Temple and Schur bounds for Ni₃Cu₂ as an open chain of 5

Sites 1, 5 are Cu²⁺ (s = 1/2); sites 2, 3, 4 are Ni²⁺ (s = 1). H = Σ J Sᵢ·Sⱼ over 4 bonds (model values, cm⁻¹):
J = 18 on 1–2
J = 15 on 4–5
J = 12 on 2–3
J = 10 on 3–4
Bound E(S), the lowest energy of total spin S, and find the ground state's spin.

Bounds are rounded outwards (lower ones down, upper ones up), and the squared elements w and the terms of Schur's sum are rounded up. Errors and differences come from the printed numbers.

With S(…) summing spins, H is H₀ = 18 S₁·S₂ + 15 S₄·S₅ + 10 S(1,2,4,5)·S₃ plus V = −10 S₁·S₃ + 2 S₂·S₃ − 10 S₃·S₅. If S(1,2), S(4,5) and S(1,2,4,5) have spins a, b and c, H₀ has Kambe's levels ε = 9 a(a+1) + 7.5 b(b+1) − 5 c(c+1) + 5 S(S+1) − 55.375. Piece by piece,
  −10 S₁·S₃ ≥ −10×(1/2)×1 = −5
  2 S₂·S₃ ≥ −2×1×(1 + 1) = −4
  −10 S₃·S₅ ≥ −10×1×(1/2) = −5
So V ≥ −5 − 4 − 5 = −14.

By Weyl, a sector's nth level is at least its nth ε − 14; ρ is this bound for n = 2. Its first Kambe state has ⟨H⟩ = η ≥ E, where each bond of V adds J × projection factors × the dot product of the groups it joins. V's squared elements w to other states follow from 6j symbols, and only nonzero ones are listed. Temple gives E ≥ η − Σw/(ρ − η) if η < ρ. The Schur complement gives E ≥ L if L < ρ and Σ w/(ε − 14 − L) ≤ η − L.

S = 0, 4 multiplets: (a, b, c) = (1/2, 1/2, 1) at ε = −53, (1/2, 3/2, 1) at −30.5, (3/2, 1/2, 1) at −26, (3/2, 3/2, 1) at −3.5.
  η = −53 − 10×(−1/6)×(−2) + 2×(2/3)×(−2) − 10×(−1/6)×(−2) = −187/3, between −62.334 and −62.333, and ρ = −44.5.
  To (1/2, 3/2, 1) at −30.5: w = 10²×2/9 < 22.23
  To (3/2, 1/2, 1) at −26: w = (−10 − 2)²×2/9 = 32
  Temple: E ≥ −62.334 − 54.23/17.833 ≥ −65.38.
  Schur: L = −64.73 works, as 22.23/20.23 + 32/24.73 ≤ 1.099 + 1.294 = 2.393 ≤ 2.396.

S = 1, 9 multiplets: (a, b, c) = (1/2, 1/2, 1) at ε = −43, (1/2, 3/2, 2) at −40.5, (3/2, 1/2, 2) at −36, (1/2, 1/2, 0) at −33, …
  η = −43 − 10×(−1/6)×(−1) + 2×(2/3)×(−1) − 10×(−1/6)×(−1) = −143/3, between −47.667 and −47.666, and ρ = −54.5.
  To (1/2, 3/2, 2) at −40.5: w = 10²×5/18 < 27.78
  To (3/2, 1/2, 2) at −36: w = (−10 − 2)²×5/18 = 40
  To (1/2, 1/2, 0) at −33: w = (−10 − 4×2 + 10)²×1/18 < 3.556
  To (1/2, 3/2, 1) at −20.5: w = 10²×1/18 < 5.556
  To (3/2, 1/2, 1) at −16: w = (−10 − 2)²×1/18 = 8
  Temple fails, as η ≥ ρ.
  Schur: L = −59.03 works, as 27.78/4.53 + 40/9.03 + 3.556/12.03 + 5.556/24.53 + 8/29.03 ≤ 6.133 + 4.43 + 0.296 + 0.227 + 0.276 = 11.362 ≤ 11.363. Weyl's −57 is better.

Diagonalization certifies −63.614 ≤ E(0) ≤ −63.613. Errors from that upper end, relative to η − E ≈ −62.333 + 63.613 = 1.28, with Schur and Ritz keeping the lowest Kambe states exactly:
  Weyl: ≥ −67 (265%)
  Temple: ≥ −65.38 (138%)
  1 state: ≥ −64.73 (87%), ≤ −62.333 (100%)
  2 states: ≥ −64.18 (44%), ≤ −62.84 (60%)
  3 states: ≥ −63.640 (2.1%), ≤ −63.557 (4.4%)
Second-order perturbation theory, −62.333 − 22.23/22.5 − 32/27 ≈ −64.51, is too low by 70% of η − E.

For other spins Weyl gives E(2) ≥ −37.5 from (3/2, 3/2, 3), E(3) ≥ −7.5 from (3/2, 3/2, 3), E(4) ≥ 32.5 from (3/2, 3/2, 3). So S = 0 is lowest, by between −57 + 63.613 = 6.613 and −47.666 + 63.614 = 15.948 cm⁻¹.